Rydberg blockade on a king's graph with vacancies (9 atoms), at detuning Δ = 0

9 atoms sit on a square grid of spacing 1 (dots are empty):
  .  1  .  .  2
  3  4  .  5  6
  .  7  8  9  .
A radius of 1.6 blockades 14 pairs: 1–3, 1–4, 2–5, 2–6, 3–4, 3–7, 4–7, 4–8, 5–6, 5–8, 5–9, 6–9, 7–8, 8–9. No such pair may be doubly excited. In units of half the Rabi frequency, H = −Σ σˣᵢ − Δk on the allowed configurations, where k counts excited atoms and Δ = 0. Bound the lowest energy E₀.

Bounds, including those on Hψ/ψ, ⟨k⟩ and the cliques' levels, are rounded outwards (lower ones down, upper ones up). Widths come from the printed bounds.

Keeping the blockade only inside the cliques {1,3}, {2,5,6}, {4,7,8}, {9} enlarges the space, which can only lower the energy. Each clique is then a superatom whose drive grows as √size, with lowest level −√3 > −1.733, −√2 > −1.415 and −√1 = −1, so E₀ ≥ −2×1.733 − 1.415 − 1 = −5.881.

Off-diagonal elements are ≤ 0, so E₀ ≥ min Hψ/ψ for any ψ > 0 (Barta). The N(k) configurations with k excitations leave at most F(k) atoms free to be excited. Take ψ = 0.67ᵏ. Then Hψ/ψ (last column) is lowest for an excited set that leaves the most free:
k | N | such a set | its free atoms | F | −k/0.67 − 0.67F ≥
0 | 1 | {} | {1…9} | 9 | −6.03
1 | 9 | {1} | {2,5…9} | 6 | −5.52
2 | 22 | {1,7} | {2,5,6,9} | 4 | −5.67
3 | 12 | {1,2,7} | {9} | 1 | −5.15
4 | 1 | {1,2,7,9} | {} | 0 | −5.98
So this ψ gives E₀ ≥ −6.03. From above, ψ = 0.55ᵏ weights the rows by N×0.3025ᵏ ≈ 1, 2.72, 2.01, 0.332, 0.00837. The unrounded weights give ⟨k⟩ ≥ 1.280, so E₀ ≤ −(2/0.55)⟨k⟩ ≤ −4.65.

Now let ψ be any function of k. Barta gives E₀ ≥ −5.55 if every ratio r(k) = ψ(k+1)/ψ(k) has F(k)r(k) ≤ 5.55 − k/r(k−1). Rounding each down:
  r(0) = 5.55/9 → 0.616
  r(1) = (5.55 − 1/0.616)/6 → 0.654
  r(2) = (5.55 − 2/0.654)/4 → 0.622
  r(3) = (5.55 − 3/0.622)/1 → 0.726
and finally 5.55 − 4/0.726 ≈ 0.040 ≥ 0. This is a tridiagonal eigenproblem with squared off-diagonals (k+1)F(k) = 9, 12, 12, 4. Rayleigh's upper bound replaces F(k) by its mean (k+1)N(k+1)/N(k), giving 9, 2²×22/9 ≈ 9.78, 3²×12/22 ≈ 4.91, 4²×1/12 ≈ 1.33.

Or each excited atom brings its own factor:
atoms | neighbours | factor | true occupation ≈
1, 2 | 1: {3,4} | 0.74 | 0.30
3, 6 | 3: {1,4,7} | 0.56 | 0.10
7, 9 | 7: {3,4,8} | 0.74 | 0.23
4, 5 | 4: {1,3,7,8} | 0.37 | 0.06
8 | 8: {4,5,7,9} | 0.56 | 0.11
Of the 45 configurations, none is worse than the first of these three:
  {4,5} excited, none free: −2/0.37 ≥ −5.406
  {1,5,7} excited, none free: −2/0.74 − 1/0.37 ≥ −5.406
  {1,2,7,9} excited, none free: −4/0.74 ≥ −5.406
So E₀ ≥ −5.406, against −6.03 with one factor.

Barta's and Rayleigh's bounds, each optimized separately, with parameters counted after symmetry and widths relative to the 4.7873 that driving provably gains:
  ψ(k), from the two tridiagonal eigenvalues (4 parameters): [−5.5460, −4.6746], 18%
  a factor per excited atom (5 parameters): [−5.3852, −4.7678], 13%
  × a function of k (8 parameters): [−5.1338, −4.7750], 7.5%
  × a factor per free atom (12 parameters): [−4.8082, −4.7871], 0.44%
  × pair factors at distance 2 in the blockade graph (14 parameters): [−4.8038, −4.7871], 0.35%
  eigenvector (all 45 configurations): [−4.7874, −4.7873]

Elsewhere ψ(k) gives [−1.95, −1.86] at Δ = −4, [−10.31, −8.93] at Δ = 2 and [−80.21, −80.06] at Δ = 20. For large Δ the ends approach −4Δ − 4/Δ and −4Δ − 1.33/Δ.